Exactly solvable pieces for the spin-1/2 Heisenberg model on the line graph of the Cairo pentagonal lattice, J = (1, −1, 1/2, 3/4)

Spins 1/2 sit on the infinite line graph of the Cairo pentagonal lattice (a site on each of its bonds, with two sites joined if those bonds meet). Its 2D cell has ten sites (A1 to A8, B1, B2), and B2(−1,0) is B2 shifted by (−1,0) cells. Each cell's 24 bonds form four symmetry classes:
class 1, J₁ = 1: A1–A5, A1–A8, A2–A3, A2–A6, A3–A4, A4–A6, A5–A7, A7–A8 (making squares)
class 2, J₂ = −1: A1–A7, A2–A4, A3–A6, A5–A8 (making dimers)
class 3, J₃ = 1/2: A1–B1, A2–B1, A3–B2(−1,0), A4–B1(0,−1), A5–B2, A6–B2, A7–B1(1,0), A8–B2(0,1) (making four-arm stars)
class 4, J₄ = 3/4: A1–A2, A3–A5(−1,0), A4–A7(−1,−1), A6–A8(0,−1) (making dimers)
H = Σ J Sᵢ·Sⱼ counts each bond once, with ħ = 1. Bound the ground-state energy per site, e.

Decimal bounds are rounded outwards (lower ones down, upper ones up). Gaps and percentages come from the printed numbers.

Let cₖ be the mean of ⟨S·S⟩ over class k. The classes have 4/5, 2/5, 4/5 and 2/5 bonds per site, so e = (4/5)c₁ − (2/5)c₂ + (2/5)c₃ + (3/10)c₄. An operator inequality on a small piece, averaged over its symmetry copies, constrains c₁, c₂, c₃ and c₄ in any state. Minimizing e under such constraints gives a lower bound. A piece's sites are numbered as listed, and a sum of spins shares its letter with its quantum number.

Single bonds allow −3/4 ≤ c₁, c₂, c₃, c₄ ≤ 1/4, so e ≥ −49/40, with the optimum c = (−3/4, 1/4, −3/4, −3/4).

Stars.
(a) On the three-arm star {A1, A5, A8, B1}, K = S₂+S₃+S₄ and T = S₁+K give S₁·K = (1/2)T(T+1) − (1/2)K(K+1) − 3/8, with minimum −5/4 at (K, T) = (3/2, 1) (next −3/4 at (1/2, 0), then 1/4 at (1/2, 1)). Its bonds 1–2, 1–3 (class 1) and 1–4 (class 3) give 2c₁ + c₃ ≥ −5/4, which the last optimum's −9/4 violates.
(b) On the four-arm star {A1, A2, A5, A8, B1}, K = S₂+S₃+S₄+S₅ and T = S₁+K give S₁·K = (1/2)T(T+1) − (1/2)K(K+1) − 3/8, with minimum −3/2 at (K, T) = (2, 3/2) (next −1 at (1, 1/2), then 0 at (0, 1/2)). Its bonds 1–3, 1–4 (class 1), 1–5 (class 3) and 1–2 (class 4) give 2c₁ + c₃ + c₄ ≥ −3/2, which the last optimum's −3 violates.
By c₂ ≤ 1/4, (a) and (b), e = (2/5)(−c₂) + (1/10)(2c₁ + c₃) + (3/10)(2c₁ + c₃ + c₄) ≥ −1/10 − 1/8 − 9/20 = −27/40, now at c = (−7/16, 1/4, −3/8, −1/4).

Simplices gain nothing, as c = (−1/2, 1/4, −1/4, −1/4) has the same energy and satisfies the earlier ones and both inequalities kept for these pieces: 2c₁ + c₂ ≥ −3/4, from equal weights on the triangle {A1, A7, A8}; and 2c₃ + c₄ ≥ −3/4, from equal weights on the triangle {A1, A2, B1}.

Complete multipartite pieces gain nothing, as c = (−1/2, 1/4, −1/4, −1/4) still satisfies both inequalities kept for these pieces: 2c₁ + 2c₂ ≥ −2, from equal weights on the square {A1, A5, A7, A8} (opposite corners first); and 4c₁ ≥ −2, from equal weights on the square {A1, A7, A5, A8} (opposite corners first).

Pieces with weighted inner bonds.
(c) On the 5-site piece {A1, A5, A8, A2, B1}, K = S₄+S₅, L = S₂+S₃+K and T = S₁+L give 2S₁·L + S₄·S₅ = T(T+1) − L(L+1) + (1/2)K(K+1) − 3/2, with minimum −11/4 at (K, L, T) = (0, 1, 1/2) and (1, 2, 3/2) (next −7/4 at (1, 1, 1/2)). Its bonds 1–2, 1–3 (class 1), 1–5, 4–5 (class 3) and 1–4 (class 4), counted with their weights, give 4c₁ + 3c₃ + 2c₄ ≥ −11/4, which the last optimum's −13/4 violates.
The new optimum also rests on pieces of an earlier kind.
(d) On the two-arm star {A1, A5, A8}, K = S₂+S₃ and T = S₁+K give S₁·K = (1/2)T(T+1) − (1/2)K(K+1) − 3/8, with minimum −1 at (K, T) = (1, 1/2) (next 0 at (0, 1/2), then 1/2 at (1, 3/2)). Its two bonds of class 1 give 2c₁ ≥ −1, which the last optimum's −1 just meets.
(e) The three-arm star {A1, A2, A5, A8} has the levels of (a). Its bonds 1–3, 1–4 (class 1) and 1–2 (class 4) give 2c₁ + c₄ ≥ −5/4, which the last optimum's −5/4 just meets.
By c₂ ≤ 1/4, (d), (e) and (c), e = (2/5)(−c₂) + (1/10)(2c₁) + (1/30)(2c₁ + c₄) + (2/15)(4c₁ + 3c₃ + 2c₄) ≥ −1/10 − 1/10 − 1/24 − 11/30 = −73/120, now at c = (−1/2, 1/4, −1/12, −1/4).

Trial states give upper bounds.
Point the spins in a plane, with A1 at 0°, A2 at 140°, A3 at 320°, A4 at 140°, A5 at 180°, A6 at 320°, A7 at 0°, A8 at 180°, B1 at 250°, B2 at 70° in every cell. Then c₁ = (1/4)cos 180°, c₂ = (1/4)cos 0°, c₃ = (1/4)cos 110° and c₄ = (1/4)cos 140°, so e ≤ −0.3916.
Put A2, A4, A5 and A8 down and A1, A3, A6, A7, B1 and B2 up in every cell. Then 8 of 8, 0 of 4, 4 of 8 and 4 of 4 bonds are antiparallel, so c = (−1/4, 1/4, 0, −1/4) and e ≤ −3/8 = −0.375.
On each antiparallel bond, with i up and j down, now apply exp(−2iθ SˣᵢSʸⱼ), and write s = sin θ, u = cos θ. These gates commute, and a partner of spin S shortens a site's mean spin by u^(2S). Summing 2S over a site's partners gives m = 3 (A1, A3, A6, A7), 4 (A2, A4, A5, A8) and 2 (B1, B2). With g = uᵐ⁻¹, a gated bond's ⟨S·S⟩ is multiplied by gᵢgⱼ + s(gᵢ + gⱼ), and any other's by u^(2S) for each partner that its ends don't share:
  c₁ = −(1/4)u⁵ − (1/4)su² − (1/4)su³
  c₂ = (1/8)u² + (1/8)u⁴
  c₃ = (1/8)u³ − (1/8)u⁴ − (1/8)su − (1/8)su³
  c₄ = −(1/4)u⁵ − (1/4)su² − (1/4)su³
At s = 0.3, c ≈ (−0.3308, 0.2173, −0.0633, −0.3308) and e ≤ −0.4761.
Or isolate the tetrahedra {A1, A7, A5, A8} and {A2, A4, A3, A6}, repeated in every cell, and leave the other two spins unpolarized. Rotation-averaged ground states make all other bonds vanish. On {A1, A7, A5, A8}, K = S₁+S₂, L = S₃+S₄ and T = K+L give K·L − S₃·S₄ − S₁·S₂ = (1/2)T(T+1) − L(L+1) − K(K+1) + 3/2, with minimum −5/2 at (K, L, T) = (1, 1, 0). So e ≤ (−2 × 5/2)/10 = −1/2 = −0.5.

Each row keeps the pieces above it, except in the last column. Gaps run from the exact fractions above to the −1/2 of the product of pieces, relative to its magnitude.
pieces added | inequalities kept for these pieces (the strongest for each left side) | e ≥ | gap | e ≥ from these and single bonds
single bonds | 8 | −1.2250 | 145% | −1.2250
stars | 20 | −0.6750 | 35% | −0.6750
simplices | 2 | −0.6750 | 35% | −0.7250
complete multipartite pieces | 2 | −0.6750 | 35% | −1.0250
pieces with weighted inner bonds | 69 | −0.6084 | 22% | −0.6084
The last column also rests on:
  4c₁ + 2c₂ ≥ −3/2, from weights 2 (3–4) and 1 (1–3, 1–4, 2–3, 2–4) on the braced square {A1, A5, A7, A8}
  4c₁ + c₂ + 2c₄ ≥ −9/4, from weights 2 (1–2, 1–3, 1–4) and 1 (3–4) on the tailed triangle {A1, A2, A5, A8}
  for simplices, e = (4/5)(−c₂) + (1/10)c₄ + (2/5)(2c₁ + c₂) + (1/5)(2c₃ + c₄) ≥ −1/5 − 3/40 − 3/10 − 3/20 = −29/40
  for complete multipartite pieces, e = (2/5)(−c₂) + (2/5)c₃ + (3/10)c₄ + (1/5)(4c₁) ≥ −1/10 − 3/10 − 9/40 − 2/5 = −41/40
  for pieces with weighted inner bonds, e = (31/60)(−c₂) + (1/20)(4c₁ + 2c₂) + (1/60)(4c₁ + c₂ + 2c₄) + (2/15)(4c₁ + 3c₃ + 2c₄) ≥ −31/240 − 3/40 − 3/80 − 11/30 = −73/120
Of the inequalities kept in all rows together, 82 aren't printed above, as no bound in the table needs them.

So −0.6084 ≤ e ≤ −0.5000. The product of pieces, with c = (−1/2, 1/4, 0, 0), leaves slack 0 in c₂ ≤ 1/4, 0 in (d), 1/4 in (e) and 3/4 in (c). Multiplied by 2/5, 1/10, 1/30 and 2/15, that is 0%, 0%, 8% and 92% of the gap of 13/120. With e ≤ −1/2, single bonds and the lettered inequalities force −0.500 ≤ c₁ ≤ −0.031; c₂ ≥ −0.021; c₃ ≤ 0.188.